Choosing operators to bound an ionization energy: one O–H σ bond and two O–O σ bonds of trioxidane

Trioxidane (H₂O₃, SMILES OOO, with its heavy atoms numbered from the left). Bond lengths in Å: O1–O2, O2–O3 1.39; O1–H4 0.97. We keep 6 electrons in 6 localized RHF/cc-pVDZ orbitals, and freeze the other 20. Filled in the mean field: 1 = σ(O1–H4), 2 = σ(O1–O2), 3 = σ(O2–O3). Empty: 4 = σ*(O1–O2), 5 = σ*(O2–O3), 6 = σ*(O1–H4).

Let a_p and b_p remove an up and a down electron from orbital p, and E_pq = a_p†a_q + b_p†b_q. Then H = Σ h_pq E_pq + ½ Σ (pq|rs) (E_pq E_rs − δ_qr E_ps) is defined by these rounded integrals, with h_pq = h_qp and (pq|rs) = (qp|rs) = (rs|pq). Any others are set to zero. That can drop small repulsion integrals, apart from their mean field, which we add to h. With that and the rounding, this H is only a model of the active space. Energies are in millihartree.
h11 = −3470, h22 = −3698, h33 = −3227, h44 = −2824, h55 = −2346, h66 = −2112, h12 = −257, h13 = −9, h14 = −118, h16 = −388, h23 = −172, h24 = −13, h25 = −45, h26 = −20, h34 = 93, h35 = −351, h45 = 47, h46 = −45, h56 = −6
(11|11) = 876, (11|22) = 524, (11|33) = 274, (11|44) = 529, (11|55) = 275, (11|66) = 707, (22|22) = 787, (22|33) = 478, (22|44) = 722, (22|55) = 476, (22|66) = 443, (33|33) = 787, (33|44) = 476, (33|55) = 722, (33|66) = 251, (44|44) = 718, (44|55) = 482, (44|66) = 449, (55|55) = 718, (55|66) = 251, (66|66) = 661
(12|12) = 29, (14|14) = 31, (16|16) = 173, (23|23) = 20, (24|24) = 222, (25|25) = 19, (26|26) = 15, (34|34) = 19, (35|35) = 222, (45|45) = 23, (46|46) = 18
(11|16) = 106, (11|24) = 155, (11|26) = 18, (11|34) = −24, (11|35) = 41, (22|12) = 48, (22|14) = 40, (22|16) = 114, (22|23) = 25, (22|24) = −15, (22|34) = −32, (22|35) = 135, (33|12) = 16, (33|14) = 18, (33|16) = 27, (33|23) = 25, (33|24) = −135, (33|25) = 32, (33|35) = 15, (44|12) = 32, (44|14) = 28, (44|16) = 128, (44|34) = −22, (44|35) = 136, (55|12) = 15, (55|14) = 18, (55|16) = 29, (55|24) = −136, (55|25) = 22, (66|16) = 21, (66|24) = 120, (66|26) = 16, (66|34) = −19, (66|35) = 34
(12|14) = 29, (12|16) = 16, (12|46) = 16, (14|46) = 19, (16|24) = 67, (16|26) = −15, (23|24) = −20, (23|25) = 16, (23|34) = −16, (23|35) = 20, (23|45) = −16, (24|35) = −69, (25|45) = −18, (26|46) = 15, (34|45) = 18

Let E₁ be the lowest energy of this finite-basis H for 6 electrons with total spin 0 (sector 1), and E₂ that for 5 electrons with total spin 1/2 (sector 2), in the same orbitals. To bound E₂ − E₁ we need both energies from both sides. ⟨H⟩ is linear in the moments γ_pq = ⟨E_pq⟩ and Γ(pq|rs) = ⟨E_pq E_rs⟩ − δ_qr γ_ps, the spin-free one- and two-electron reduced density matrices (RDMs). As H is real, we can take the state to be real, with γ_pq = γ_qp and Γ(pq|rs) = Γ(rs|pq) = Γ(qp|sr). Minimizing ⟨H⟩ over all values of the moments that meet a chosen set of necessary conditions is a semidefinite program, and gives a lower bound (the variational 2-RDM method, or bootstrap).

Our operators are the excitations E_pq, the triplet excitations M_pq = √6 b_p†a_q, the singlet pairs S_pq = b_q a_p + b_p a_q, the triplet pairs T_pq = √6 a_q a_p, the hole pairs S† and T†, and c_p = √2 a_p and c†. The square roots only clear fractions. Averaging a state over all directions of its spin leaves γ and Γ unchanged, so we always do so, for trial states too. Then γ and Γ determine the averages of our operators' products. Normal ordering gives
⟨E_pq†E_rs⟩ = δ_pr γ_qs + Γ(qp|rs)
⟨M_pq†M_rs⟩ = 3δ_pr γ_qs − Γ(qp|rs) − 2Γ(qs|rp)
⟨S_pq†S_rs⟩ = Γ(pr|qs) + Γ(ps|qr)
⟨T_pq†T_rs⟩ = Γ(pr|qs) − Γ(ps|qr)

The N-representability conditions that we impose are:
- Sum rules, two for the number of electrons and one for the total spin: in sector 1, Σ γ_pp = 6, Σ_r Γ(pq|rr) = 5γ_pq and Σ_r Γ(pr|rq) = −γ_pq, and in sector 2, Σ γ_pp = 5, Σ_r Γ(pq|rr) = 4γ_pq and Σ Γ(pq|qp) = −4.
- Box bounds: 0 ≤ γ_pp ≤ 2, 0 ≤ Γ(pp|qq) ≤ 4, and any other γ is within ±1 and Γ within ±2.
- ⟨A†A⟩ ≥ 0 for each single operator A above.
- The square O†O has ⟨O†O⟩ ≥ 0 for every real combination O of the operators in a chosen basis, so that their moment matrix ⟨A†B⟩ is positive semidefinite. It has a block for each type of operator, and the constant 1 counts as type E. Complete blocks give the P (S, T), Q (S†, T†) and G (E, M) conditions.

This H is small enough to diagonalize, so we do that first. To make a trial state for each sector, we take the main kets of its exact lowest state, and optimize and round their amplitudes. Each trial state, which we don't normalize, gives an upper bound. In its kets, pq creates the singlet pair a_p†b_q† + a_q†b_p†, pp creates a_p†b_p†, and a lone p creates a_p†.
ψ₁ = 500|11 22 33⟩ − 63|11 22 55⟩ − 63|11 33 44⟩ − 40|22 33 66⟩ + 13|11 24 35⟩ − 12|16 24 33⟩ + 9|11 44 55⟩ − 6|12 33 44⟩ − 6|12 33 66⟩ − 6|22 33 44⟩ + 6|33 44 66⟩ − 5|11 23 44⟩ − 5|11 23 55⟩ + 5|22 55 66⟩ − 4|11 22 44⟩ − 4|11 33 55⟩ − 3|11 33 66⟩ − 3|16 22 33⟩ + 2|16 24 55⟩ − |24 35 66⟩
Its energy is U₁ ≈ −13418.548, and its correlation energy, counted from its first ket, is 85. The orbitals hold 1.98, 1.96, 1.97, 0.04, 0.03 and 0.02 electrons.

ψ₂ = 100|11 33 2⟩ − 70|22 33 1⟩ − 56|11 22 3⟩ − 11|11 55 2⟩ + 9|11 35 2⟩ + 8|22 55 1⟩ − 8|24 33 1⟩ + 7|11 24 3⟩ + 7|16 33 2⟩ + 6|33 44 1⟩ + 5|11 44 3⟩ − 5|33 66 2⟩ + 4|11 23 4⟩ − 4|22 33 6⟩ − 4|22 35 1⟩ + 4|22 66 3⟩ + 3|11 35 4⟩ − 3|16 33 4⟩ + 3|22 34 1⟩ − 2|11 24 5⟩ − 2|11 33 5⟩ − 2|14 22 3⟩ + 2|14 33 2⟩ − 2|16 22 3⟩ + 2|22 33 4⟩ − 2|24 35 1⟩ + |16 24 3⟩ + |16 35 2⟩ − |16 55 2⟩ + |24 33 6⟩ + |24 55 1⟩ − |33 44 2⟩
Its energy is U₂ ≈ −12656.656, and its correlation energy, counted from the determinant of its most occupied natural orbitals, is 58. The orbitals hold 1.71, 1.43, 1.79, 0.03, 0.03 and 0.01 electrons. We also solve each sector with complete blocks beforehand, and use those bounds and the exact energies to decide when to stop.

Each sector's gap is its U minus its lower bound, a gain is a rise of that bound, and the window on E₂ − E₁ is the sum of the two gaps. We use one basis for both sectors. We start with the operators that come nearest to annihilating ψ₁:
Block E: all but the constant, E11, E22, E33, E41, E42, E43, E51, E52, E53, E61, E62 and E63
Block M: all but M41, M42, M43, M51, M52, M53, M61, M62 and M63
Block S: all but S11, S12, S13, S22, S23 and S33
Block S†: all but S44†, S45†, S46†, S55†, S56† and S66†
Block T: all but T12, T13 and T23
Block T†: all but T45†, T46† and T56†
Block c: c4, c5, c6
Block c†: c1†, c2†, c3†
The bounds are then −15350 and −14715.

At each step we look for single operators or groups of up to three that would rule out either sector's minimizer, and shortlist them by cheap estimates that use the trial states. We try each candidate by solving both sectors again, and keep the one that narrows the window most per operator. Those that we show or work through are picked afterwards: the winner, the best for each sector alone, and a sample that favours the better ones. We give each with the lowest eigenvalue that its block would have at each sector's minimizer. It can gain only where that is negative. Choices are made before rounding, and ties or very near ties are broken arbitrarily. Gains, losses and computed bounds follow from the rounded gaps, so a very small gain or loss shows as zero. Moments, matrix entries, weights and other diagnostics are each rounded from unrounded values, so they can disagree in the last digits, or show as zero when small. Numbers are computed in floating point unless they are called proved. Proved bounds are rounded outwards, and their differences come from the printed numbers. By the minimizer we mean the optimal moments, taken near their analytic centre if they aren't unique.

The dual solution is a certificate: it writes ⟨H⟩ as the bound plus nonnegative terms, such as weighted squares. A term's slack is its value in ψ, so the slacks add up to the gap and show where the bound, or ψ, falls short. In a tight certificate, an operator's square can therefore have a large weight only if the operator nearly annihilates ψ. A certificate's split into squares isn't unique, so squares that we quote in different places can come from different splits.

Step 1. The gaps are 1931 and 2058. We try 21 candidates, and show 7.
Sector 2. Slack in each block or other part of the certificate, leaving out any that rounds to zero: box bounds 1920, E 33, M 41, S 10, S† 16, T 4, T† 34.
Sector 2. The off-diagonal moments that lower the minimizer's energy most, relative to ψ₂, are γ35 = 0.93 (0.11 in ψ₂; coefficient −702 in ⟨H⟩, counting every term with this moment), γ16 = 0.75 (0.10 in ψ₂; coefficient −776 in ⟨H⟩), Γ(24|24) = −2 (−0.07 in ψ₂; coefficient 222 in ⟨H⟩) and Γ(35|35) = −2 (−0.18 in ψ₂; coefficient 222 in ⟨H⟩).
The minimizer in sector 1 has Γ(14|14) = −2 (−0.02 in ψ₁; coefficient 31 in ⟨H⟩), γ11 = 2, γ44 = 0, Γ(11|44) = 0 and Γ(14|41) = 0. For O = M14 − 0.6 M41,
⟨O†O⟩ = [3γ44 − 2Γ(11|44) − Γ(14|41)] + 0.36[3γ11 − 2Γ(11|44) − Γ(14|41)] + 3.6Γ(14|14) = 0.00 + 2.16 − 7.20 = −5.04, against 2.0 in ψ₁.
add | eigenvalue in sector 1 | in sector 2 | gain in sector 1 | in sector 2
E42 | −3.1 | −2.9 | 905 | 869
E42, E61, E62 | −4.2 | −4.5 | 1293 | 1288
E53 | −2.3 | −2.2 | 655 | 633
M41 | −6.8 | −5.6 | 182 | 160
M61 | −6.7 | −7.0 | 380 | 366
S22 | −5.7 | −6.6 | 473 | 438
S44† | −6.0 | −5.5 | 515 | 392
We keep E42, which moves an electron from σ(O1–O2) to σ*(O1–O2). The new certificate in sector 1 has E42 in the square of E24 − 0.62 E35 + 0.6 E16 + 0.42 E42 + …, with weight 265, and its cross terms with E42 supply all of the coefficient 222 of Γ(24|24) in ⟨H⟩.

Step 2. The gaps are 1026 and 1189. We try 20 candidates, and show 9.
Sector 1. Slack by part: box bounds 933, E 55, M 19, S 7, S† 9, T† 3.
Sector 1. Terms with most slack, taking at most one from each block: 222(2 + Γ(35|35)) has 389; 173(2 + Γ(16|16)) has 319.
Sector 1. Off the diagonal, the energy is lowered most by Γ(35|35) = −2 (−0.25 in ψ₁; coefficient 222 in ⟨H⟩), Γ(16|16) = −2 (−0.16 in ψ₁; coefficient 173 in ⟨H⟩), Γ(14|14) = −2 (−0.02 in ψ₁; coefficient 31 in ⟨H⟩) and Γ(16|26) = 2 (0.02 in ψ₁; coefficient −30 in ⟨H⟩).
Sector 2. Terms with most slack: 222(2 + Γ(35|35)) has 404; 173(2 + Γ(16|16)) has 333.
Sector 2. Off the diagonal, the energy is lowered most by γ35 = 1 (0.11 in ψ₂; coefficient −702 in ⟨H⟩), γ16 = 0.89 (0.10 in ψ₂; coefficient −776 in ⟨H⟩) and Γ(35|35) = −2 (−0.18 in ψ₂; coefficient 222 in ⟨H⟩).
The minimizer in sector 2 has Γ(35|35) = −2 (−0.18 in ψ₂; coefficient 222 in ⟨H⟩), Γ(33|33) = 0.99 and Γ(55|55) = 0.01. For O = S55 + 0.8 S33,
⟨O†O⟩ = 2Γ(55|55) + 1.28Γ(33|33) + 3.2Γ(35|35) = 0.02 + 1.27 − 6.40 = −5.11, against 1.5 in ψ₂.
add | eigenvalue 1 | eigenvalue 2 | gain 1 | gain 2
E61 | −2.0 | −2.3 | 359 | 390
E61, E62 | −3.1 | −3.5 | 388 | 419
M41 | −3.8 | −4.7 | 60 | 87
S11 | −4.1 | −5.0 | 359 | 428
S11, S12, S22 | −6.4 | −7.7 | 488 | 567
S11, S22, S33 | −6.6 | −7.7 | 813 | 975
S33 | −4.1 | −5.0 | 410 | 492
S55† | −4.1 | −4.8 | 418 | 431
S66† | −5.3 | −5.7 | 397 | 431
We keep S33, which takes a singlet pair from σ(O2–O3).

Step 3. The gaps are 616 and 697. We try 17 candidates, and show 7.
Sector 1. Off the diagonal, the energy is lowered most by Γ(16|16) = −2 (−0.16 in ψ₁; coefficient 173 in ⟨H⟩), Γ(14|14) = −2 (−0.02 in ψ₁; coefficient 31 in ⟨H⟩), Γ(22|35) = −0.23 (0.00 in ψ₁; coefficient 270 in ⟨H⟩) and Γ(16|26) = 2 (0.02 in ψ₁; coefficient −30 in ⟨H⟩).
The minimizer in sector 2 has Γ(16|26) = 2 (−0.02 in ψ₂; coefficient −30 in ⟨H⟩), γ11 = 1.42, γ66 = 0.10, Γ(11|66) = 0.00, Γ(16|61) = 0.00, Γ(22|66) = 0.03 and Γ(26|62) = −0.02. For O = M26 + 0.7 M61,
⟨O†O⟩ = [3γ66 − 2Γ(22|66) − Γ(26|62)] + 0.49[3γ11 − 2Γ(11|66) − Γ(16|61)] − 4.2Γ(16|26) = 0.26 + 2.09 − 8.40 = −6.05, against 2.6 in ψ₂.
add | eigenvalue 1 | eigenvalue 2 | gain 1 | gain 2
E61 | −2.0 | −2.2 | 350 | 390
E61, E62 | −3.2 | −3.5 | 379 | 420
M61 | −6.0 | −6.7 | 313 | 367
S11 | −4.1 | −4.9 | 335 | 412
S11, S12, S22 | −6.4 | −7.5 | 463 | 549
S12 | −3.2 | −3.6 | 57 | 67
S66† | −5.4 | −5.4 | 394 | 408
We keep S66†, which puts a singlet pair into σ*(O1–H4). The new certificate in sector 2 has S66† in the square of S11† + 0.28 S66† + 0.26 S16† − 0.17 S12† + …, with weight 156, and its cross terms with S66† supply all of the coefficient 173 of Γ(16|16) in ⟨H⟩.

Step 4. The gaps are 221.9 and 289.0. We try 16 candidates, and show 7.
Sector 2. Terms with most slack: 31(2 + Γ(14|14)) has 62; the square of E24 − 0.63 E35 + 0.58 E16 + 0.53 E42 + … with weight 209 has 60.
Sector 2. Off the diagonal, the energy is lowered most by γ16 = 0.31 (0.10 in ψ₂; coefficient −776 in ⟨H⟩), Γ(24|33) = 0.42 (0.09 in ψ₂; coefficient −270 in ⟨H⟩), Γ(35|35) = −0.51 (−0.18 in ψ₂; coefficient 222 in ⟨H⟩) and Γ(24|24) = −0.39 (−0.07 in ψ₂; coefficient 222 in ⟨H⟩).
The minimizer in sector 2 has Γ(11|16) = 0.36 (0.09 in ψ₂; coefficient 212 in ⟨H⟩) and γ16 = 0.31 (0.10 in ψ₂; coefficient −776 in ⟨H⟩). For A = E16, B = E35 and C = E11,
⟨A†A⟩ = γ66 + Γ(16|61) = 0.09
⟨A†B⟩ = Γ(16|53) = −0.05, ⟨B†B⟩ = γ55 + Γ(35|53) = 0.19
⟨A†C⟩ = γ16 + Γ(11|16) = 0.67, ⟨B†C⟩ = Γ(11|35) = 0.39, ⟨C†C⟩ = γ11 + Γ(11|11) = 2.36
So O = A + 0.5B − 0.3C has ⟨O†O⟩ = −0.22, against 0.15 in ψ₂.
add | eigenvalue 1 | eigenvalue 2 | gain 1 | gain 2
E11 | −0.021 | −0.25 | 0.8 | 14.8
M41 | −3.8 | −4.2 | 56.2 | 61.9
M42 | −0.15 | −0.26 | 1.5 | 3.0
S11 | −2.6 | −3.3 | 63.1 | 99.0
S22 | −2.6 | −3.2 | 39.7 | 42.9
S44† | −2.6 | −2.7 | 67.4 | 67.4
S55† | −2.7 | −2.7 | 50.6 | 57.5
We keep S11, which takes a singlet pair from σ(O1–H4). The new certificate in sector 2 has S11 in the square of S16 − 0.73 S66 − 0.27 S11 − 0.24 S44 + …, with weight 119, and its cross terms with S11 supply all of the coefficient 31 of Γ(14|14) in ⟨H⟩.

Step 5. The gaps are 158.8 and 190.0. We try 17 candidates, and show 8.
Sector 2. Slack by part: box bounds 38, E 64, M 26, S 36, S† 17, T 3, T† 6.
Sector 2. Terms with most slack: the square of E24 − 0.63 E35 + 0.6 E16 + 0.5 E42 + … with weight 220 has 56; 19(2 + Γ(25|25)) has 38.
Sector 2. Off the diagonal, the energy is lowered most by Γ(24|33) = 0.34 (0.09 in ψ₂; coefficient −270 in ⟨H⟩), Γ(35|35) = −0.48 (−0.18 in ψ₂; coefficient 222 in ⟨H⟩) and Γ(11|24) = −0.18 (0.01 in ψ₂; coefficient 310 in ⟨H⟩).
The minimizer in sector 2 has Γ(16|26) = 0.22 (−0.02 in ψ₂; coefficient −30 in ⟨H⟩), Γ(11|11) = 0.97, Γ(11|12) = 0.34, Γ(11|22) = 2.06, Γ(12|21) = −0.99, Γ(16|16) = −0.18 and Γ(66|66) = 0.03. For O = S66 − 0.5 S12 + 0.3 S11,
⟨O†O⟩ = 2Γ(66|66) + 0.25[Γ(11|22) + Γ(12|21)] + 0.18Γ(11|11) − 2Γ(16|26) + 1.2Γ(16|16) − 0.6Γ(11|12) = 0.06 + 0.27 + 0.17 − 0.44 − 0.22 − 0.20 = −0.36, against 0.27 in ψ₂.
add | eigenvalue 1 | eigenvalue 2 | gain 1 | gain 2
E33 | −0.018 | −0.11 | 1.2 | 7.8
E52 | −1.3 | −1.4 | 34.2 | 34.4
E61 | −0.13 | −0.093 | 22.3 | 8.0
M41 | −0.18 | −0.093 | 1.5 | 1.5
S12 | −0.10 | −0.34 | 0.7 | 10.7
S22 | −2.5 | −3.1 | 40.5 | 43.6
S44† | −0.18 | −0.15 | 7.9 | 7.2
S55† | −2.7 | −2.7 | 56.5 | 54.7
We keep S55†, which puts a singlet pair into σ*(O2–O3). To see why S33† and S55† go together, note that S33†|11 22 55⟩ = S55†|11 22 33⟩. These kets have amplitudes −63 and 500 in ψ₁, so they cancel in S33† + 0.13 S55†. Its square averages to 0.00041 in ψ₁, against 0.063 for S33† alone. The new certificate in sector 1 has S55† in the square of S33† + 0.24 S55† − 0.2 S35† + 0.15 S22† + …, with weight 132, and its cross terms with S55† supply all of the coefficient 19 of Γ(25|25) in ⟨H⟩.

Step 6. The gaps are 102.3 and 135.3. We try 25 candidates, and show 7.
The minimizer in sector 1 has Γ(24|35) = 0.45 (0.10 in ψ₁; coefficient −138 in ⟨H⟩), Γ(35|35) = −0.43 (−0.25 in ψ₁; coefficient 222 in ⟨H⟩), γ22 = 1.94, γ33 = 1.89, γ55 = 0.113, Γ(24|42) = 0.04, Γ(24|53) = −0.06 and Γ(35|53) = 0.000. For O = E35 − 0.2 E42 + 0.2 E53,
⟨O†O⟩ = [γ55 + Γ(35|53)] + 0.04[γ22 + Γ(24|42)] + 0.04[γ33 + Γ(35|53)] − 0.4Γ(24|35) + 0.4Γ(35|35) − 0.08Γ(24|53) = 0.113 + 0.079 + 0.076 − 0.180 − 0.172 + 0.005 = −0.079, against 0.056 in ψ₁.
add | eigenvalue 1 | eigenvalue 2 | gain 1 | gain 2
E11 | −0.0052 | −0.13 | 0.5 | 8.8
E11, E22 | −0.081 | −0.26 | 14.3 | 32.0
E11, E33 | −0.15 | −0.34 | 28.2 | 63.3
E11, E33, E53 | −0.23 | −0.42 | 57.0 | 81.2
E53 | −0.16 | −0.15 | 26.8 | 19.7
S22 | −0.12 | −0.25 | 3.6 | 6.7
S23 | −0.081 | −0.20 | 0.3 | 3.1
We keep E53, which moves an electron from σ(O2–O3) to σ*(O2–O3). Note that E35|11 22 55⟩ = E53|11 22 33⟩. These kets have amplitudes −63 and 500 in ψ₁, so they cancel in E35 + 0.13 E53. Its square averages to 0.0056 in ψ₁, against 0.037 for E35 alone. The new certificate in sector 1 has E53 in the square of E24 − 0.97 E35 + 0.31 E42 − 0.24 E53 + …, with weight 123, and its cross terms with E53 supply −59 of the coefficient −138 of Γ(24|35) in ⟨H⟩.

Step 7. The gaps are 75.5 and 115.6. We try 24 candidates, and show 10.
Sector 1. Terms with most slack: the square of E24 + 0.68 E16 + 0.37 E42 − 0.28 E35 + … with weight 287 has 29; the square of S66 + 0.54 S44 + 0.35 S55 + 0.23 S11 + … with weight 71 has 8.
Sector 2. Slack by part: E 54, M 19, S 15, S† 19, T 2, T† 7.
Sector 2. Off the diagonal, the energy is lowered most by Γ(24|24) = −0.41 (−0.07 in ψ₂; coefficient 222 in ⟨H⟩), Γ(11|24) = −0.20 (0.01 in ψ₂; coefficient 310 in ⟨H⟩) and Γ(24|33) = 0.23 (0.09 in ψ₂; coefficient −270 in ⟨H⟩).
The minimizer in sector 2 has Γ(24|24) = −0.41 (−0.07 in ψ₂; coefficient 222 in ⟨H⟩), Γ(22|22) = 0.92 and Γ(44|44) = 0.04. For O = S44 + 0.4 S22,
⟨O†O⟩ = 2Γ(44|44) + 0.32Γ(22|22) + 1.6Γ(24|24) = 0.08 + 0.29 − 0.66 = −0.29, against 0.17 in ψ₂.
add | eigenvalue 1 | eigenvalue 2 | gain 1 | gain 2
1 | −0.0046 | −0.042 | 0.3 | 2.2
E11, E33 | −0.13 | −0.34 | 30.2 | 61.5
E11, E33, E61 | −0.18 | −0.37 | 47.4 | 72.9
E22, E33, E61 | −0.17 | −0.29 | 41.5 | 46.4
E61 | −0.11 | −0.092 | 20.0 | 11.4
M41 | −0.094 | −0.050 | 1.3 | 0.6
M43 | −0.0065 | −0.032 | 0.2 | 0.1
S22 | −0.21 | −0.36 | 10.0 | 11.5
S44† | −0.24 | −0.20 | 12.9 | 11.6
T23 | −0.00049 | −0.018 | 0.0 | 0.6
We keep E11 and E33. Note that E11|11 33 2⟩ = E33|11 33 2⟩. So this ket of ψ₂ is annihilated by E11 − E33. Its square averages to 0.50 in ψ₂, against 3.1 for E11 alone. The new certificate in sector 2 has E33 in the square of E24 − 0.86 E33 + 0.73 E16 + 0.72 E11 + 0.35 E42 + …, with weight 114, and its cross terms with E33 supply −263 of the coefficient −270 of Γ(24|33) in ⟨H⟩.

Step 8. The gaps are 45.3 and 54.1. We try 23 candidates, and show 6.
Sector 1. Off the diagonal, the energy is lowered most by Γ(24|24) = −0.41 (−0.25 in ψ₁; coefficient 222 in ⟨H⟩), Γ(16|24) = −0.27 (−0.09 in ψ₁; coefficient 134 in ⟨H⟩), Γ(16|16) = −0.26 (−0.16 in ψ₁; coefficient 173 in ⟨H⟩) and Γ(14|14) = −0.15 (−0.02 in ψ₁; coefficient 31 in ⟨H⟩).
Sector 2. Slack by part: E 33, M 4, S 7, S† 9, T 1.
Sector 2. Terms with most slack: the square of E24 + 0.6 E16 + 0.31 E42 − 0.3 E33 + … with weight 366 has 26; the square of S11† − 0.63 S12† + 0.5 S22† + 0.23 S16† + … with weight 61 has 6.
The minimizer in sector 1 has Γ(16|24) = −0.27 (−0.09 in ψ₁; coefficient 134 in ⟨H⟩) and Γ(24|24) = −0.41 (−0.25 in ψ₁; coefficient 222 in ⟨H⟩). For A = E16, B = E24, C = E42 and D = E61,
⟨A†A⟩ = γ66 + Γ(16|61) = 0.039
⟨A†B⟩ = Γ(16|42) = 0.054, ⟨B†B⟩ = γ44 + Γ(24|42) = 0.09
⟨A†C⟩ = Γ(16|24) = −0.27, ⟨B†C⟩ = Γ(24|24) = −0.41, ⟨C†C⟩ = γ22 + Γ(24|42) = 1.98
⟨A†D⟩ = Γ(16|16) = −0.26, ⟨B†D⟩ = Γ(16|24) = −0.27, ⟨C†D⟩ = Γ(16|42) = 0.05, ⟨D†D⟩ = γ11 + Γ(16|61) = 1.96
So O = A + 0.9B + 0.3C + 0.2D has ⟨O†O⟩ = −0.11, against 0.057 in ψ₁.
add | eigenvalue 1 | eigenvalue 2 | gain 1 | gain 2
1 | −0.0027 | −0.0080 | 1.7 | 3.9
E61 | −0.066 | −0.048 | 17.2 | 11.4
E61, E62 | −0.068 | −0.082 | 18.1 | 13.0
M41 | −0.065 | −0.037 | 0.2 | 0.1
M43 | −0.0044 | −0.023 | 0.0 | 0.3
M53 | −0.020 | −0.016 | 0.7 | 0.1
We keep E61, which moves an electron from σ(O1–H4) to σ*(O1–H4). Note that E16|22 33 66⟩ = E61|11 22 33⟩. These kets have amplitudes −40 and 500 in ψ₁, so they cancel in E16 + 0.08 E61. Its square averages to 0.0050 in ψ₁, against 0.018 for E16 alone. The new certificate in sector 1 has E61 in the square of E16 + 0.67 E24 + 0.25 E11 + 0.12 E61 + …, with weight 355, and its cross terms with E61 supply 85 of the coefficient 173 of Γ(16|16) in ⟨H⟩.

Step 9. The gaps are 28.05 and 42.7. We try 20 candidates, and show 9.
The minimizer in sector 1 has Γ(24|24) = −0.43 (−0.25 in ψ₁; coefficient 222 in ⟨H⟩), Γ(22|22) = 1.88 and Γ(44|44) = 0.02. For O = S44 + 0.2 S22,
⟨O†O⟩ = 2Γ(44|44) + 0.08Γ(22|22) + 0.8Γ(24|24) = 0.040 + 0.150 − 0.344 = −0.154, against 0.024 in ψ₁.
add | eigenvalue 1 | eigenvalue 2 | gain 1 | gain 2
E22 | −0.013 | −0.029 | 1.96 | 2.9
E52 | −0.0043 | −0.022 | 0.14 | 0.9
M41 | −0.038 | −0.027 | 0.43 | 0.4
M42 | −0.24 | −0.18 | 7.37 | 5.2
S12 | −0.026 | −0.071 | 1.02 | 2.2
S12, S22, S23 | −0.22 | −0.49 | 17.96 | 17.7
S22 | −0.20 | −0.24 | 16.81 | 12.8
S44† | −0.23 | −0.11 | 18.92 | 7.1
T23 | −0.000028 | −0.0067 | 0.00 | 0.4
We keep S22, which takes a singlet pair from σ(O1–O2). Note that S44|11 33 44⟩ = S22|11 22 33⟩. These kets have amplitudes −63 and 500 in ψ₁, so they cancel in S44 + 0.13 S22. Its square averages to 0.0028 in ψ₁, against 0.065 for S44 alone. The new certificate in sector 1 has S22 in the square of S44 + 0.15 S55 + 0.15 S66 + 0.15 S22 + …, with weight 157, and its cross terms with S22 supply 94 of the coefficient 222 of Γ(24|24) in ⟨H⟩.

Step 10. The gaps are 11.24 and 29.92. We try 23 candidates, and show 8.
Sector 1. Terms with most slack: the square of E24 + 0.62 E16 − 0.53 E35 + 0.43 E11 + … with weight 287 has 1.5; the square of S44 + 0.26 S66 + 0.25 S55 + 0.16 S22 + … with weight 138 has 1.5; the square of S22† + 0.83 S11† + 0.67 S33† − 0.49 S24† + … with weight 18 has 1.5.
Sector 1. Off the diagonal, the energy is lowered most by Γ(24|24) = −0.274 (−0.247 in ψ₁; coefficient 222 in ⟨H⟩), Γ(24|35) = 0.14 (0.10 in ψ₁; coefficient −138 in ⟨H⟩), Γ(22|35) = −0.015 (0.000 in ψ₁; coefficient 270 in ⟨H⟩) and Γ(16|24) = −0.124 (−0.095 in ψ₁; coefficient 134 in ⟨H⟩).
The minimizer in sector 1 has Γ(16|62) = −0.0045 (−0.0020 in ψ₁; coefficient −30 in ⟨H⟩) and Γ(12|66) = 0.0058 (0.0039 in ψ₁; coefficient 0 in ⟨H⟩). For A = T16, B = T26 and C = T13,
⟨A†A⟩ = Γ(11|66) − Γ(16|61) = 0.002442
⟨A†B⟩ = Γ(12|66) − Γ(16|62) = 0.01023, ⟨B†B⟩ = Γ(22|66) − Γ(26|62) = 0.0472
⟨A†C⟩ = Γ(11|36) − Γ(13|61) = −0.0386, ⟨B†C⟩ = Γ(12|36) − Γ(16|32) = 0.005, ⟨C†C⟩ = Γ(11|33) − Γ(13|31) = 5.83
So O = A − 0.22B + 0.007C has ⟨O†O⟩ = −0.000045, against 0.00074 in ψ₁.
add | eigenvalue 1 | eigenvalue 2 | gain 1 | gain 2
1 | −0.0034 | −0.0063 | 3.25 | 4.09
E22 | −0.023 | −0.036 | 3.25 | 4.09
M43 | −0.0072 | −0.044 | 0.00 | 1.08
S12 | −0.025 | −0.15 | 0.89 | 3.13
S12, S13, S23 | −0.027 | −0.28 | 1.16 | 5.52
S44† | −0.080 | −0.048 | 4.64 | 2.36
T13 | −0.00032 | −0.0020 | 0.00 | 0.02
T45†, T56† | −0.0012 | −0.000091 | 0.01 | 0.00
We keep the constant.

Step 11. The gaps are 7.99 and 25.83. We try 23 candidates, and show 6.
The minimizer in sector 1 has Γ(11|26) = −0.05 (0.00 in ψ₁; coefficient 36 in ⟨H⟩) and Γ(16|62) = −0.0048 (−0.0020 in ψ₁; coefficient −30 in ⟨H⟩). For A = T16, B = T26 and C = T12,
⟨A†A⟩ = Γ(11|66) − Γ(16|61) = 0.0033
⟨A†B⟩ = Γ(12|66) − Γ(16|62) = 0.0117, ⟨B†B⟩ = Γ(22|66) − Γ(26|62) = 0.046
⟨A†C⟩ = Γ(11|26) − Γ(12|61) = −0.079, ⟨B†C⟩ = Γ(12|26) − Γ(16|22) = 0.05, ⟨C†C⟩ = Γ(11|22) − Γ(12|21) = 5.81
So O = A − 0.3B + 0.02C has ⟨O†O⟩ = −0.0010, against 0.0032 in ψ₁.
add | eigenvalue 1 | eigenvalue 2 | gain 1 | gain 2
M41 | −0.012 | −0.034 | 0.02 | 1.67
M53 | −0.018 | −0.0076 | 0.06 | 0.07
S12 | −0.025 | −0.10 | 0.86 | 2.60
S44† | −0.056 | −0.038 | 3.18 | 1.59
T12 | −0.0015 | −0.0039 | 0.08 | 0.24
T46† | −0.0029 | −0.0032 | 0.01 | 0.01
We keep S44†, which puts a singlet pair into σ*(O1–O2).

Step 12. The gaps are 4.81 and 24.24. We try 27 candidates, and show 9.
Sector 2. Slack by part: E 12.4, M 2.4, S 4.1, S† 4.4, T 0.7, T† 0.2.
Sector 2. Off the diagonal, the energy is lowered most by Γ(24|24) = −0.15 (−0.07 in ψ₂; coefficient 222 in ⟨H⟩), Γ(16|16) = −0.12 (−0.08 in ψ₂; coefficient 173 in ⟨H⟩) and Γ(35|35) = −0.202 (−0.178 in ψ₂; coefficient 222 in ⟨H⟩).
The minimizer in sector 2 has Γ(16|26) = 0.072 (−0.02 in ψ₂; coefficient −30 in ⟨H⟩), Γ(11|11) = 1.44, Γ(11|12) = 0.38, Γ(11|22) = 2.28, Γ(12|21) = −1.15, Γ(16|16) = −0.12 and Γ(66|66) = 0.012. For O = S66 − 0.2 S12 + 0.1 S11,
⟨O†O⟩ = 2Γ(66|66) + 0.04[Γ(11|22) + Γ(12|21)] + 0.02Γ(11|11) − 0.8Γ(16|26) + 0.4Γ(16|16) − 0.08Γ(11|12) = 0.024 + 0.045 + 0.029 − 0.058 − 0.048 − 0.030 = −0.038, against 0.037 in ψ₂.
add | eigenvalue 1 | eigenvalue 2 | gain 1 | gain 2
E62 | −0.0022 | −0.0093 | 0.60 | 1.60
M42, M53, M61 | −0.043 | −0.041 | 0.28 | 1.67
M61 | −0.013 | −0.024 | 0.09 | 0.47
M61, M62 | −0.016 | −0.041 | 0.33 | 0.84
M62 | −0.0042 | −0.016 | 0.04 | 0.33
S12 | −0.014 | −0.10 | 0.54 | 3.22
T23 | −0.0014 | −0.0047 | 0.01 | 0.21
T45† | −0.0015 | −0.000020 | 0.01 | 0.00
T56† | −0.00026 | −0.000038 | 0.00 | 0.00
We keep S12, which takes a singlet pair from σ(O1–H4) and σ(O1–O2). The new certificate in sector 2 has S12 in the square of S66 + 0.66 S44 − 0.44 S14 − 0.16 S12 + …, with weight 64, and its cross terms with S12 supply 8.7 of the coefficient 58 of Γ(12|41) in ⟨H⟩.

Step 13. The gaps are 4.27 and 21.02. We try 27 candidates, and show 8.
The minimizer in sector 2 has Γ(25|34) = 0 (−0.04 in ψ₂; coefficient 0 in ⟨H⟩) and Γ(24|35) = 0.101 (0.072 in ψ₂; coefficient −138 in ⟨H⟩). For A = S45, B = S23 and C = S33,
⟨A†A⟩ = Γ(44|55) + Γ(45|54) = 0.003
⟨A†B⟩ = Γ(24|35) + Γ(25|34) = 0.101, ⟨B†B⟩ = Γ(22|33) + Γ(23|32) = 1.20
⟨A†C⟩ = 2Γ(34|35) = −0.04, ⟨B†C⟩ = 2Γ(23|33) = 0.64, ⟨C†C⟩ = 2Γ(33|33) = 3.14
So O = A − 0.1B + 0.03C has ⟨O†O⟩ = −0.0086, against 0.0069 in ψ₂.
add | eigenvalue 1 | eigenvalue 2 | gain 1 | gain 2
E43 | −0.0035 | −0.0072 | 0.39 | 0.47
M42 | −0.014 | −0.027 | 0.13 | 0.82
M61 | −0.014 | −0.0084 | 0.08 | 0.18
M62 | −0.0016 | −0.0033 | 0.03 | 0.04
S13 | −0.0028 | −0.027 | 0.03 | 0.32
S23 | −0.014 | −0.062 | 0.40 | 1.11
T45†, T46† | −0.0050 | −0.0022 | 0.08 | 0.03
T56† | −0.00026 | −0.00041 | 0.01 | 0.00
We keep S23, which takes a singlet pair from σ(O1–O2) and σ(O2–O3).

Step 14. The gaps are 3.87 and 19.91. We try 24 candidates, and show 7.
The minimizer in sector 2 has Γ(24|24) = −0.13 (−0.07 in ψ₂; coefficient 222 in ⟨H⟩). For A = M24, B = M35, C = M42 and D = M23,
⟨A†A⟩ = 3γ44 − 2Γ(22|44) − Γ(24|42) = 0.0375
⟨A†B⟩ = −2Γ(23|54) − Γ(24|53) = −0.007, ⟨B†B⟩ = 3γ55 − 2Γ(33|55) − Γ(35|53) = 0.07
⟨A†C⟩ = −3Γ(24|24) = 0.402, ⟨B†C⟩ = −Γ(24|35) − 2Γ(25|34) = 0.14, ⟨C†C⟩ = 3γ22 − 2Γ(22|44) − Γ(24|42) = 4.20
⟨A†D⟩ = 3γ34 − 2Γ(22|34) − Γ(23|42) = −0.085, ⟨B†D⟩ = −3Γ(23|53) = 0.03, ⟨C†D⟩ = −3Γ(23|24) = −0.01, ⟨D†D⟩ = 3γ33 − 2Γ(22|33) − Γ(23|32) = 1.68
So O = A + 0.2B − 0.1C + 0.05D has ⟨O†O⟩ = −0.010, against 0.027 in ψ₂.
add | eigenvalue 1 | eigenvalue 2 | gain 1 | gain 2
E43 | −0.0052 | −0.017 | 0.25 | 0.96
E62 | −0.0049 | −0.0043 | 0.37 | 0.25
M42 | −0.013 | −0.025 | 0.13 | 0.86
M53, M61 | −0.029 | −0.020 | 0.16 | 0.43
M62 | −0.0030 | −0.0047 | 0.03 | 0.14
S45† | −0.00030 | −0.0046 | 0.01 | 0.22
T23 | −0.0026 | −0.018 | 0.03 | 0.60
We keep E43, which moves an electron from σ(O2–O3) to σ*(O1–O2).

Step 15. The gaps are 3.62 and 18.95. We try 21 candidates, and show 11.
Sector 1. Slack by part: E 2.51, M 0.21, S 0.41, S† 0.41, T 0.05, T† 0.03.
Sector 1. Terms with most slack: the square of E24 − 0.41 E35 + 0.36 E16 + 0.32 E11 + … with weight 427 has 0.7; the square of S11† + 0.25 S33† + 0.17 S22† + 0.16 S24† + … with weight 109 has 0.20.
Sector 1. Off the diagonal, the energy is lowered most by Γ(25|33) = −0.05 (0.00 in ψ₁; coefficient 64 in ⟨H⟩), Γ(24|33) = 0.011 (0.001 in ψ₁; coefficient −270 in ⟨H⟩) and Γ(16|22) = −0.028 (−0.021 in ψ₁; coefficient 228 in ⟨H⟩).
The minimizer in sector 2 has Γ(24|24) = −0.13 (−0.07 in ψ₂; coefficient 222 in ⟨H⟩). For A = M24, B = M14, C = M42 and D = M21,
⟨A†A⟩ = 3γ44 − 2Γ(22|44) − Γ(24|42) = 0.0390
⟨A†B⟩ = −2Γ(12|44) − Γ(14|42) = 0.0084, ⟨B†B⟩ = 3γ44 − 2Γ(11|44) − Γ(14|41) = 0.035
⟨A†C⟩ = −3Γ(24|24) = 0.402, ⟨B†C⟩ = −3Γ(14|24) = 0.161, ⟨C†C⟩ = 3γ22 − 2Γ(22|44) − Γ(24|42) = 4.21
⟨A†D⟩ = 3γ14 − Γ(12|24) − 2Γ(14|22) = 0.063, ⟨B†D⟩ = −3Γ(12|14) = 0.10, ⟨C†D⟩ = −3Γ(12|42) = −0.01, ⟨D†D⟩ = 3γ11 − 2Γ(11|22) − Γ(12|21) = 1.70
So O = A + 0.4B − 0.1C − 0.06D has ⟨O†O⟩ = −0.0062, against 0.020 in ψ₂.
add | eigenvalue 1 | eigenvalue 2 | gain 1 | gain 2
E41 | −0.0040 | −0.0073 | 0.15 | 0.32
E62 | −0.0036 | −0.0040 | 0.36 | 0.22
M41 | −0.0026 | −0.014 | 0.00 | 0.65
M42 | −0.0083 | −0.018 | 0.10 | 0.61
M43 | −0.00051 | −0.016 | 0.00 | 0.48
M53 | −0.021 | −0.0053 | 0.06 | 0.07
M61 | −0.015 | −0.0069 | 0.06 | 0.16
S45† | −0.0014 | −0.0072 | 0.00 | 0.20
S46† | −0.0017 | −0.0041 | 0.01 | 0.19
T45†, T56† | −0.00077 | −0.00033 | 0.01 | 0.00
T46† | −0.0022 | −0.0020 | 0.03 | 0.06
We keep M42, which moves an electron from σ(O1–O2) to σ*(O1–O2) and flips its spin.

Step 16. The gaps are 3.52 and 18.34. We try 20 candidates, and show 8.
The minimizer in sector 1 has Γ(13|56) = −0.011 (0.002 in ψ₁; coefficient 0 in ⟨H⟩). For A = M16, B = M35, C = M53 and D = M61,
⟨A†A⟩ = 3γ66 − 2Γ(11|66) − Γ(16|61) = 0.045
⟨A†B⟩ = −2Γ(13|56) − Γ(16|53) = 0.025, ⟨B†B⟩ = 3γ55 − 2Γ(33|55) − Γ(35|53) = 0.101
⟨A†C⟩ = −2Γ(15|36) − Γ(16|35) = 0.01, ⟨B†C⟩ = −3Γ(35|35) = 0.76, ⟨C†C⟩ = 3γ33 − 2Γ(33|55) − Γ(35|53) = 5.88
⟨A†D⟩ = −3Γ(16|16) = 0.49, ⟨B†D⟩ = −2Γ(15|36) − Γ(16|35) = 0.01, ⟨C†D⟩ = −2Γ(13|56) − Γ(16|53) = 0.03, ⟨D†D⟩ = 3γ11 − 2Γ(11|66) − Γ(16|61) = 5.94
So O = A − B + 0.1C − 0.1D has ⟨O†O⟩ = −0.032, against 0.0080 in ψ₁.
add | eigenvalue 1 | eigenvalue 2 | gain 1 | gain 2
E41 | −0.0034 | −0.0071 | 0.15 | 0.48
E62 | −0.0027 | −0.0047 | 0.36 | 0.26
M41 | −0.0035 | −0.012 | 0.01 | 0.47
M53, M61 | −0.026 | −0.011 | 0.12 | 0.36
M61 | −0.015 | −0.011 | 0.06 | 0.21
S45†, S46†, S56† | −0.0023 | −0.0085 | 0.03 | 0.32
T23 | −0.00078 | −0.010 | 0.00 | 0.50
T45† | −0.0010 | −0.000078 | 0.01 | 0.01
We keep E41, which moves an electron from σ(O1–H4) to σ*(O1–O2).

Step 17. The gaps are 3.37 and 17.86. We try 19 candidates, and show 6.
Sector 2. Slack by part: E 8.8, M 3.3, S 2.6, S† 2.2, T 0.6, T† 0.4.
Sector 2. Terms with most slack: the square of E24 + 0.42 E11 − 0.39 E33 + 0.39 E16 + … with weight 368 has 4.1; the square of M24 − 0.41 M12 − 0.21 M22 + 0.15 M26 + … with weight 70 has 1.7.
The minimizer in sector 2 has Γ(23|45) = 0.004 (0.000 in ψ₂; coefficient −32 in ⟨H⟩) and Γ(25|33) = −0.04 (0.01 in ψ₂; coefficient 64 in ⟨H⟩). For A = T24, B = T35 and C = T23,
⟨A†A⟩ = Γ(22|44) − Γ(24|42) = 0.003
⟨A†B⟩ = Γ(23|45) − Γ(25|43) = −0.0003, ⟨B†B⟩ = Γ(33|55) − Γ(35|53) = 0.001
⟨A†C⟩ = Γ(22|34) − Γ(23|42) = −0.15, ⟨B†C⟩ = Γ(23|35) − Γ(25|33) = 0.11, ⟨C†C⟩ = Γ(22|33) − Γ(23|32) = 3.65
So O = A − 0.9B + 0.07C has ⟨O†O⟩ = −0.013, against 0.0057 in ψ₂.
add | eigenvalue 1 | eigenvalue 2 | gain 1 | gain 2
E52 | −0.0025 | −0.0019 | 0.17 | 0.11
E62 | −0.0031 | −0.0039 | 0.36 | 0.22
M41 | −0.0024 | −0.011 | 0.01 | 0.36
M43 | −0.0019 | −0.013 | 0.01 | 0.34
S45† | −0.0025 | −0.0067 | 0.01 | 0.14
T23 | −0.00094 | −0.010 | 0.01 | 0.50
We keep E62, which moves an electron from σ(O1–O2) to σ*(O1–H4).

Step 18. The gaps are 3.01 and 17.64. We try 21 candidates, and show 9.
The minimizer in sector 2 has Γ(23|45) = 0.004 (0.000 in ψ₂; coefficient −32 in ⟨H⟩) and Γ(24|42) = 0.015 (0.009 in ψ₂; coefficient 222 in ⟨H⟩). For A = T24, B = T35 and C = T23,
⟨A†A⟩ = Γ(22|44) − Γ(24|42) = 0.003
⟨A†B⟩ = Γ(23|45) − Γ(25|43) = −0.0003, ⟨B†B⟩ = Γ(33|55) − Γ(35|53) = 0.000
⟨A†C⟩ = Γ(22|34) − Γ(23|42) = −0.15, ⟨B†C⟩ = Γ(23|35) − Γ(25|33) = 0.11, ⟨C†C⟩ = Γ(22|33) − Γ(23|32) = 3.65
So O = A − 0.9B + 0.07C has ⟨O†O⟩ = −0.013, against 0.0057 in ψ₂.
add | eigenvalue 1 | eigenvalue 2 | gain 1 | gain 2
E22, E51, E52 | −0.0018 | −0.0055 | 0.18 | 0.18
E52 | −0.0014 | −0.0021 | 0.17 | 0.12
M43, M53 | −0.014 | −0.018 | 0.06 | 0.54
M43, M53, M62 | −0.015 | −0.020 | 0.07 | 1.10
T23 | −0.0010 | −0.010 | 0.01 | 0.49
M62 | −0.00061 | −0.0070 | 0.01 | 0.49
T45† | −0.0013 | −0.00011 | 0.03 | 0.01
T45†, T56† | −0.0013 | −0.00019 | 0.03 | 0.01
T46† | −0.00021 | −0.0019 | 0.01 | 0.06
We keep T23, which takes a triplet pair from σ(O1–O2) and σ(O2–O3).

With 19 operators added, the gaps are 3.00 and 17.15. We stop here, because little is left to gain in this way. Complete blocks would leave 2.587 and 14.87. This is what each of the earlier choices is now worth:
operators | loss in sector 1 if removed | in sector 2
E42 | 49.3 | 27.3
S33 | 0.93 | 6.31
S66† | 1.46 | 0.98
S11 | 1.02 | 5.10
S55† | 1.83 | 1.90
E53 | 32.7 | 18.0
E11, E33 | 29.6 | 49.8
E61 | 19.58 | 8.81
S22 | 1.16 | 3.99
1 | 1.90 | 2.58
S44† | 2.19 | 0.90
S12 | 0.23 | 1.77
S23 | 0.23 | 1.45
E43 | 0.21 | 0.62
M42 | 0.11 | 0.85
E41 | 0.15 | 0.43
E62 | 0.36 | 0.21

The sum-of-squares certificate for the conditions that we chose, rounded to rational numbers and verified in exact arithmetic, proves E₁ ≥ −13421.55. These are some of its main squares:
weight | operator | slack
546 | E16 − 0.17 E66 − 0.14 E33 + 0.54 + … | 0.25
499 | E35 − 0.25 E33 − 0.25 E55 + 0.79 + … | 0.43
474 | E24 + 0.28 E11 − 0.26 E33 − 0.26 E55 + … | 0.48
269 | E66 + 0.99 E11 − 0.29 E12 − 2.53 + … | 0.29
Since E16 takes an electron from the nearly empty σ*(O1–H4), it nearly annihilates ψ₁, and its square averages to only 0.018 there.

The sum-of-squares certificate for the conditions that we chose, rounded to rational numbers and verified in exact arithmetic, proves E₂ ≥ −12673.81. These are some of its main squares:
weight | operator | slack
412 | E24 + 0.45 E11 + 0.36 E66 − 0.49 + … | 3.2
367 | E35 − 0.3 E33 − 0.18 E66 + 0.62 + … | 1.2
175 | E33 + 0.9 E55 + 0.36 E23 − 1.95 + … | 1.1
8.8 | T14† + 0.91 T24† + 0.65 T16† + 0.49 T26† + … | 0.4
Since E24 takes an electron from the nearly empty σ*(O1–O2), it nearly annihilates ψ₂, and its square averages to only 0.034 there.

With the trial states, we have proved −13421.55 ≤ E₁ ≤ −13418.54 and −12673.81 ≤ E₂ ≤ −12656.65, and so 744.73 ≤ E₂ − E₁ ≤ 764.90. In particular, sector 1 is the lower. This holds for this rounded H, and is not a bound for the real molecule. Our earlier diagonalization gave E₂ − E₁ ≈ 759.69.